Spin conditions in density-matrix bounds: phosgene (COCl₂) with C–O at 2 Å, (8e, 8o)

The model geometry is planar C2v, with these bond lengths in Å: each C–Cl 1.73; C–O 1.18. Angle: Cl1–C–Cl2 112°. From there C–O is set to 2 Å, the pieces moving rigidly. H is the Coulomb Hamiltonian of 8 electrons in the 8 natural orbitals of a CASSCF/cc-pVDZ solution, averaged equally over ³A₁ and ¹A₁, with 20 inner orbitals (9 a₁, 2 a₂, 2 b₁, 7 b₂) kept full. This finite model is defined by its integrals in double precision, and its lower bounds say nothing about the continuum.

Orbitals (C2v labels; main atomic weights):
1 (a₁): σ(C–Cl); Cl 3p 51%, C 2s 40%
2 (b₂): σ(C–Cl); Cl 3p 61%, C 2p 37%
3 (a₁): σ(C–O); O 2p 55%, C 2p 27%
4 (b₁): π(C–O); O 2p 60%, C 2p 37%
5 (b₁): π*(C–O); C 2p 53%, O 2p 40%
6 (a₁): σ*(C–O); O 2p 44%, C 2p 26%
7 (a₁): σ*(C–Cl); Cl 3p 41%, C 2p 30%
8 (b₂): σ*(C–Cl); C 2p 52%, Cl 3p 35%

The determinant Φ with occupations |22211000⟩ and unpaired spins up lies at −1031.4716 hartree. E is H's lowest triplet eigenvalue, in millihartree (mEh) from there, and −E will be called the correlation energy. How much does each way of imposing the spin tighten the lower bound, and can the bounds order the triplet and the singlet of this H?

Energy bounds are rounded outwards (lower ones down, upper ones up). The gaps and percentages that follow come from the printed numbers.

⟨H⟩ is linear in the one- and two-electron density matrices (the moments), so its minimum under conditions that every state obeys is a lower bound, here certified in interval arithmetic. The minimizing moments are called the optimum. With annihilators a, occupations n = a†a and their total N, ⟨B†B⟩ ≥ 0 for any linear combination B of monomials aa (D), a†a† (Q) or a†a (G). For aaa (T1) or a†aa (T2), the three-electron terms cancel in ⟨B†B + BB†⟩ ≥ 0. T2′ is ⟨B†B + CC†⟩ ≥ 0, where C is of type a†aa and B adds single annihilators to it.

Full CI (584 ³A₁ functions) gives a state Ψ with the leading weights |22211000⟩ 0.784, |22011200⟩ 0.089, |22120100⟩ 0.059, |22102100⟩ 0.030, |11211011⟩ 0.0069, |20211002⟩ 0.0038 and occupations 1.971, 1.969, 1.717, 1.030, 0.970, 0.287, 0.030, 0.027. Ψ proves E ≤ −133.964 and is numerically exact, so a lower bound's gap to that is its own slack. The lowest singlet (¹A₁, led by |22220000⟩ 0.633, |22202000⟩ 0.174) is at most −160.251, the lowest quintet (⁵A₁, led by |22111100⟩ 0.965, |11111111⟩ 0.0084) is at most −44.2 and the lowest septet (⁷B₂, led by |21111110⟩ 0.863, |12111101⟩ 0.108) is at most 432.0.

With only ⟨X(N − 8)⟩ = 0, for X = 1 or a†a, every spin is admitted, so the singlet caps the bound at −160.251. ⟨X(S_z − 1)⟩ = 0 admits every S ≥ 1. ⟨S²⟩ = 2 on spin-averaged moments admits mixtures, such as 2/3 singlet and 1/3 quintet (2/3×0 + 1/3×6 = 2). Those trial states give 2/3×(−160.251) + 1/3×(−44.2) ≈ −121.6, which is above E, so this mixture does no harm. One can also fix ⟨S²⟩ together with any S_z of the triplet. In the top component, S_z = 1, which is Ψ's and has 5 ↑ and 3 ↓ electrons, ⟨S₋S₊⟩ = 2 − 1×2 = 0, so ⟨XS₊⟩ = 0 as well.

Lower bounds on E, with gaps over the correlation energy (– was not run):
imposed | moments | DQG | DQG+T1 | DQG+T1+T2′ | seconds | ⟨S²⟩ at DQG
no spin | 352 | −191.2 (43%) | −173.1 (29%) | −163.5 (22%) | 0.1/0.2/1.5 | 0.25
S², averaged | 352 | −173.2 (29%) | −144.75 (8.1%) | −137.11 (2.3%) | 0.1/0.2/1.8 | 2.00
S_z = 1 alone | 876 | −147.38 (10%) | −138.44 (3.3%) | – | 0.6/1.0 | 2.01
S², S_z = 0 | 876 | −172.9 (29%) | −144.06 (7.5%) | – | 0.5/1 | 2.00
S², S_z = 1, S₊ | 876 | −147.12 (9.8%) | −138.28 (3.2%) | −134.430 (0.35%) | 0.8/1.7/8.9 | 2.00

The top component closes 66% of the averaged DQG gap. In a true triplet, the projection theorem gives that component's n↑, n↓ = n/2 ± 1/2 ⟨s·S⟩ for an orbital with occupation n and spin s. At the DQG optima (uncertified):
orbital | n↑, n↓ in Ψ | top component | averaged n | averaged ⟨s·S⟩ | implied n↑, n↓
1 | 0.987, 0.984 | 0.982, 0.980 | 1.957 | −0.007 | 0.975, 0.982
2 | 0.985, 0.984 | 0.981, 0.979 | 1.957 | 0.025 | 0.991, 0.966
3 | 0.905, 0.811 | 0.907, 0.797 | 1.707 | 0.092 | 0.900, 0.808
4 | 0.967, 0.063 | 0.962, 0.075 | 1.155 | 0.880 | 1.018, 0.138
5 | 0.935, 0.035 | 0.915, 0.038 | 0.803 | 0.843 | 0.823, −0.020
6 | 0.190, 0.097 | 0.214, 0.096 | 0.338 | 0.145 | 0.242, 0.097
7 | 0.016, 0.014 | 0.022, 0.018 | 0.045 | 0.012 | 0.029, 0.017
8 | 0.014, 0.013 | 0.018, 0.016 | 0.038 | 0.010 | 0.024, 0.014
No triplet has n₄↑ = 1.018 or n₅↓ = −0.020.

With S_z = 1 alone, the DQG optimum breaks ⟨XS₊⟩ = 0 for X = a†₄↓a₄↑.
term of XS₊ | Ψ | that optimum
a†₁↑a†₄↓a₄↑a₁↓ | −0.001 | −0.002
a†₂↑a†₄↓a₄↑a₂↓ | 0.000 | 0.001
a†₃↑a†₄↓a₄↑a₃↓ | 0.000 | 0.000
n₄↓ − n₄↑n₄↓ | 0.001 | 0.004
a†₄↓a†₅↑a₅↓a₄↑ | 0.001 | 0.003
a†₄↓a†₆↑a₆↓a₄↑ | 0.000 | 0.000
a†₄↓a†₇↑a₇↓a₄↑ | −0.001 | 0.001
a†₄↓a†₈↑a₈↓a₄↑ | 0.000 | −0.002
sum | 0.000 | 0.005

Even in the top component, the DQG optimum violates T1, for example on orbitals 2 [σ(C–Cl)], 6 [σ*(C–O)] and 7, 8 [σ*(C–Cl)]. Take B₁ = a₈↓a₇↓a₂↓ and B₂ = a₈↓a₆↓a₂↓ (braces are anticommutators).
rounded mean of | Ψ | DQG
{B₁†, B₁} = n₂↓n₇↓n₈↓ + (1−n₂↓)(1−n₇↓)(1−n₈↓) = 1 − n₂↓ − n₇↓ − n₈↓ + n₂↓n₇↓ + n₂↓n₈↓ + n₇↓n₈↓ | 0.0023 | 0.0008
{B₂†, B₂} = n₂↓n₆↓n₈↓ + (1−n₂↓)(1−n₆↓)(1−n₈↓) | 0.0048 | 0.0005
{B₁†, B₂} = [n₂↓n₈↓ − (1−n₂↓)(1−n₈↓)]a†₇↓a₆↓ = −(1 − n₂↓ − n₈↓)a†₇↓a₆↓ | 0.0016 | 0.0040
In the last column the cross term's size exceeds the Cauchy–Schwarz limit √(0.0008×0.0005) = 0.0006. For B = B₁ − B₂, ⟨B†B + BB†⟩ = 0.0008 + 0.0005 − 2×0.0040 = −0.0067, against 0.0039 in Ψ. Alone, this 2×2 block gives E ≥ −147.06, closing 0.5% of the gap.

There too, the DQG optimum violates T2, for example on orbitals 1, 2 [σ(C–Cl)] and 7 [σ*(C–Cl)]. Take B₁ = a†₇↓a₂↓a₁↓ and B₂ = a†₂↑a₇↑a₁↓.
rounded mean of | Ψ | DQG
{B₁†, B₁} = n₁↓n₂↓(1−n₇↓) + (1−n₁↓)(1−n₂↓)n₇↓ = n₇↓ + n₁↓n₂↓ − n₁↓n₇↓ − n₂↓n₇↓ | 0.9683 | 0.9747
{B₂†, B₂} = n₁↓(1−n₂↑)n₇↑ + (1−n₁↓)n₂↑(1−n₇↑) | 0.0068 | 0.0003
{B₁†, B₂} = [n₁↓ + (1−n₁↓)]a†₂↑a†₂↓a₇↓a₇↑ = a†₂↑a†₂↓a₇↓a₇↑ | −0.0433 | −0.0566
In the last column the cross term's size exceeds the Cauchy–Schwarz limit √(0.9747×0.0003) = 0.0171. For B = B₁ + 11B₂, ⟨B†B + BB†⟩ = 0.9747 + 121×0.0003 − 22×0.0566 = −0.2342, against 0.8385 in Ψ. Alone, this 2×2 block gives E ≥ −147.06, closing 0.5% of the gap.

With averaged moments, the DQG optimum violates T1, for example on orbitals 3 [σ(C–O)], 5 [π*(C–O)] and 6 [σ*(C–O)]. For B = a₆↑a₅↓a₃↑, {B†, B} = n₃↑n₅↓n₆↑ + (1−n₃↑)(1−n₅↓)(1−n₆↑) = 1 − n₃↑ − n₅↓ − n₆↑ + n₃↑n₅↓ + n₃↑n₆↑ + n₅↓n₆↑ has the mean 0.034 in the averaged Ψ, but −0.018 in that optimum.

The singlet is bounded with averaged moments and ⟨S²⟩ = 0. With the top component's bounds and the two trial energies, that encloses its height above the triplet.
conditions | singlet ≥ | at least | at most
DQG | −188.1 | −188.1 − (−133.964) = −54.136 | −160.251 − (−147.12) = −13.131
DQG+T1 | −171.23 | −171.23 − (−133.964) = −37.266 | −160.251 − (−138.28) = −21.971
DQG+T1+T2′ | −163.46 | −163.46 − (−133.964) = −29.496 | −160.251 − (−134.430) = −25.821
DQG proves that the singlet is the lower of the two in these orbitals, and the last rung pins the splitting to a width of 3.675, or 14% of the trial energies' difference.